Quantum Max Cut on a polyhedron of 10 triangles and 3 quadrilaterals

On 10 qubits, hᵢⱼ = (1 − SWAPᵢⱼ)/2 projects on a singlet. Bound the top eigenvalue λ of Σ hᵢⱼ over the 21 edges 1–2, 1–4, 1–9, 2–3, 2–4, 2–7, 2–10, 3–4, 3–6, 4–5, 4–6, 4–9, 5–6, 5–9, 6–7, 6–8, 7–8, 7–10, 8–9, 8–10, 9–10.

Bounds are rounded outwards (lower ones down, upper ones up). Percentages come from the printed bounds, and the share of λ that the matching achieves is rounded down.

Any state's score bounds λ from below. A maximum cut, {1,3,4,5,7,8,10} | {2,6,9}, misses 1–4, 3–4, 4–5, 7–8, 7–10, 8–10, and scores 15/2 as a product state. Singlets on the matching 1–2, 3–6, 4–5, 7–10, 8–9 leave 1/4 on the other edges, and score 5 + 16/4 = 9.

From above, a star of d edges has Σh ≤ (d+1)/2, so the positive parts of 2⟨h⟩ − 1 form a fractional matching. Its dual, yᵢ + yⱼ ≥ 1 with y = 1/2 on every vertex, gives λ ≤ (21 + 5)/2 = 13.

Squares of Hermitian operators are nonnegative, and expand by h² = h and {hᵢⱼ, hᵢₖ} = (hᵢⱼ + hᵢₖ − hⱼₖ)/2. Images are under the 6 symmetries generated by (1 3)(6 9)(7 10) and (1 5)(2 6)(8 10).
  (7 − 4(h₁,₂ + h₁,₄ + h₁,₉))² = 49 − 24(h₁,₂ + h₁,₄ + h₁,₉) − 8(h₂,₄ + h₂,₉ + h₄,₉), weight 3, 3 images
  (4 − 2(h₁,₂ + h₂,₃) − (h₂,₄ + h₂,₇ + h₂,₁₀))² = 16 − 7(h₁,₂ + h₂,₃) − 4(h₂,₄ + h₂,₇ + h₂,₁₀) − 2h₁,₃ − (h₁,₄ + h₁,₇ + h₁,₁₀ + h₃,₄ + h₃,₇ + h₃,₁₀) − 0.5(h₄,₇ + h₄,₁₀ + h₇,₁₀), weight 12, 3 images
  (3 − 2(h₁,₂ + h₁,₄ + h₂,₄))² = 9 − 6(h₁,₂ + h₁,₄ + h₂,₄), weight 10, 6 images
  (3 − 2(h₂,₇ + h₂,₁₀ + h₇,₁₀))² = 9 − 6(h₂,₇ + h₂,₁₀ + h₇,₁₀), weight 28, 3 images
  (3 − 2(h₇,₈ + h₇,₁₀ + h₈,₁₀))² = 9 − 6(h₇,₈ + h₇,₁₀ + h₈,₁₀), weight 7
The weighted sum is ≥ 0, with constant 3×3×49 + 3×12×16 + 6×10×9 + 3×28×9 + 7×9 = 2376. Dropping non-edges, each coefficient of −h should reach 216:
  1–2, 1–9, 2–3, 3–6, 5–6, 5–9: 3×24 + 12×7 + 10×6 = 216
  1–4, 3–4, 4–5: 3×24 + 2×12×1 + 2×10×6 = 216
  2–4, 4–6, 4–9: 2×3×8 + 12×4 + 2×10×6 = 216
  2–7, 2–10, 6–7, 6–8, 8–9, 9–10: 12×4 + 28×6 = 216
  7–8, 7–10, 8–10: 12×0.5 + 28×6 + 7×6 = 216
So λ ≤ 2376/216 = 11.

Diagonalization certifies 10.05190 ≤ λ ≤ 10.05191. Measured from the lower end, the stars are 29% off and these squares 9.4%. At level k of a hierarchy, a semidefinite program finds the best sum of squares of degree-k polynomials in Paulis or swaps:
  Pauli level 1 (12 moments): λ ≤ 13.1908, 31% off
  swap level 1 (132 moments): λ ≤ 10.3987, 3.5% off
  Pauli level 2 (132 moments, 0.1 s): λ ≤ 10.2145, 1.6% off
  swap level 1 plus products of two edges (649 moments, 2 s): λ ≤ 10.05191, <0.001% off

Uncertified ⟨h⟩ at swap level 1 (in brackets, one of several top eigenstates, symmetrized), for one edge of each symmetry class: 0.60 (0.61) on 1–2, 0.60 (0.64) on 1–4, 0.20 (0.11) on 2–4, 0.48 (0.44) on 2–7, 0.50 (0.50) on 7–8. The relaxation puts 12.018 on the 36 pairs within {1,2,3,4,6…10}, where a total spin ≥ 1/2 allows (9 − 1)(9 + 3)/8 = 12. That constraint with its symmetry images gives 10.3961, closing 1% of the gap.

Total spin 5 scores 0. For each lower total spin S, the top eigenvalue, and its bound from swap level 1 with ⟨hS²⟩ = S(S+1)⟨h⟩ imposed:
  S = 4, irrep [9,1], dimension 10 − 1 = 9: x/2 ≈ 3.799, where x³ − 16x² + 77x − 100 = 0; bound 3.802
  S = 3, irrep [8,2], dimension 45 − 10 = 35: 6.752; bound 6.892
  S = 2, irrep [7,3], dimension 120 − 45 = 75: 9.047; bound 9.140
  S = 1, irrep [6,4], dimension 210 − 120 = 90: 9.668; bound 10.096
  S = 0, irrep [5,5], dimension 252 − 210 = 42: 10.052; bound 10.285
Only S = 0 and 1 have bounds reaching λ.

By the printed squares alone, the matching achieves 9/11 ≥ 81.8% of λ.